Four estimates tested against bounds for the four-state quantum Potts model on a star with three arms

The bonds ⟨ij⟩ are 1–2, 1–3, 1–4. Each site has one of four colours. A bond with equal colours has energy J, and each change of one site's colour has amplitude −h. On which side of the lowest eigenvalue E₀ do the usual estimates from three moments of a state φ fall?
  (a) J = −2; h = 3; φ is built from a configuration of lowest energy
  (b) J = −2; h = 1; φ is built from a configuration of lowest energy

Bounds are rounded outwards (lower ones down, upper ones up), while estimates and Ritz values are rounded to the nearest. Percentages come from the rounded numbers as printed.

(a) No off-diagonal element is positive, so by Perron–Frobenius some ground state is nonnegative and has every symmetry. Up to the site permutations (2 3 4) and (2 3), and renaming the colours, the amplitudes (with their weights) are ψ₁ on AAAA (4), ψ₂ on AAAB (36), ψ₃ on AABB (36), ψ₄ on AABC (72), ψ₅ on ABBB (12), ψ₆ on ABBC (72), ψ₇ on ABCD (24). The weight w counts the configurations that share an amplitude. H is symmetric for the squared norm Σ wψ², and ⟨H⟩ = Σ wψ(Hψ)/Σ wψ². On the amplitudes, H acts as
  (Hψ)₁ = −6ψ₁ − 27ψ₂ − 9ψ₅
  (Hψ)₂ = −3ψ₁ − 10ψ₂ − 9ψ₃ − 12ψ₄ − 6ψ₆
  (Hψ)₃ = −9ψ₂ − 2ψ₃ − 12ψ₄ − 3ψ₅ − 12ψ₆
  (Hψ)₄ = −6ψ₂ − 6ψ₃ − 14ψ₄ − 6ψ₆ − 6ψ₇
  (Hψ)₅ = −3ψ₁ − 9ψ₃ − 6ψ₅ − 18ψ₆
  (Hψ)₆ = −3ψ₂ − 6ψ₃ − 6ψ₄ − 3ψ₅ − 12ψ₆ − 6ψ₇
  (Hψ)₇ = −18ψ₄ − 18ψ₆

φ = (1, 0, 0, 0, 0, 0, 0) has Hφ = (−6, −3, 0, 0, −3, 0, 0) and H²φ = (144, 48, 36, 18, 36, 18, 0). Its means of H, H² and H³ are −24/4, 576/4, −9936/4, so its energy is η = −6, with variance σ² = 108 and third central moment κ = −324. In the span of φ and Hφ, the Ritz values are η + y ± √(y² + σ²) with y = κ/(2σ²), here −15/2 ± √(9/4 + 108) ≈ −18.000, 3.000, and φ's squared overlap with the lower state is p = [1 + y/√(y² + σ²)]/2 ≈ 0.429.

For any positive ψ, the lowest level is a weighted average of the entry-by-entry ratios Hψ/ψ, as the overlap of ψ with that nonnegative ground state shows. So the least ratio is a lower bound (Barta), while ⟨H⟩ is an upper bound. ψ = (60, 55, 50, 50, 46, 46, 46) gives Hψ = (−2259, −2056, −1885, −1882, −1734, −1731, −1728), with ratios of about −37.65, −37.38, −37.7, −37.64, −37.70, −37.63, −37.57. The least gives E₀ ≥ −377/10 = −37.7, and ⟨H⟩ = (−542160 − 4070880 − 3393000 − 6775200 − 957168 − 5733072 − 1907712)/(14400 + 108900 + 90000 + 180000 + 25392 + 152352 + 50784) ≤ −37.5975.

Hence −37.7 ≤ E₀ ≤ −37.5975, a gap of 0.32% of the trial energy's depth below the best unsymmetrized configuration (at −6). Numerically (uncertified) E₀ ≈ −37.5979, so the lower bound has over 99% of the slack.

Set against that enclosure, the estimates from φ (with the Ritz values and p unrounded) are
  Weinstein, η − σ: −16.392, above E₀
  Temple, η − σ²/(β − η) with the upper Ritz value for β: −18.000, above E₀
  Davidson, which multiplies the lower Ritz value's gain on η by 2 − p: −24.857, above E₀
  connected moments, η − σ⁴/κ: 30.000, above E₀
Temple's formula has returned the lower Ritz value, an upper bound: it needs a β that is at most the second level. Weinstein's interval η ± σ always holds some level, but here not the lowest.

(b) Now
  (Hψ)₁ = −6ψ₁ − 9ψ₂ − 3ψ₅
  (Hψ)₂ = −ψ₁ − 6ψ₂ − 3ψ₃ − 4ψ₄ − 2ψ₆
  (Hψ)₃ = −3ψ₂ − 2ψ₃ − 4ψ₄ − ψ₅ − 4ψ₆
  (Hψ)₄ = −2ψ₂ − 2ψ₃ − 6ψ₄ − 2ψ₆ − 2ψ₇
  (Hψ)₅ = −ψ₁ − 3ψ₃ − 2ψ₅ − 6ψ₆
  (Hψ)₆ = −ψ₂ − 2ψ₃ − 2ψ₄ − ψ₅ − 4ψ₆ − 2ψ₇
  (Hψ)₇ = −6ψ₄ − 6ψ₆

φ = (1, 0, 0, 0, 0, 0, 0) has Hφ = (−6, −1, 0, 0, −1, 0, 0) and H²φ = (48, 12, 4, 2, 8, 2, 0). Its means of H, H² and H³ are −24/4, 192/4, −1680/4, so η = −6, with σ² = 12 and κ = 12. The Ritz values are −11/2 ± √(1/4 + 12) ≈ −9.000, −2.000, and p ≈ 0.571.

ψ = (58, 42, 32, 32, 26, 25, 25) gives Hψ = (−804, −584, −444, −440, −356, −346, −342), with ratios of about −13.86, −13.90, −13.875, −13.75, −13.69, −13.84, −13.68. The least gives E₀ ≥ −292/21 ≥ −13.9048, and ⟨H⟩ = (−186528 − 883008 − 511488 − 1013760 − 111072 − 622800 − 205200)/(13456 + 63504 + 36864 + 73728 + 8112 + 45000 + 15000) ≤ −13.8222.

Hence −13.9048 ≤ E₀ ≤ −13.8222, a gap of 1.1% of the trial energy's depth below the best unsymmetrized configuration (at −6). Numerically E₀ ≈ −13.8229, so the lower bound has over 99% of the slack.

Set against that enclosure, the estimates from φ (with the Ritz values and p unrounded) are
  Weinstein: −9.464, above E₀
  Temple: −9.000, above E₀
  Davidson: −10.286, above E₀
  connected moments: −18.000, below E₀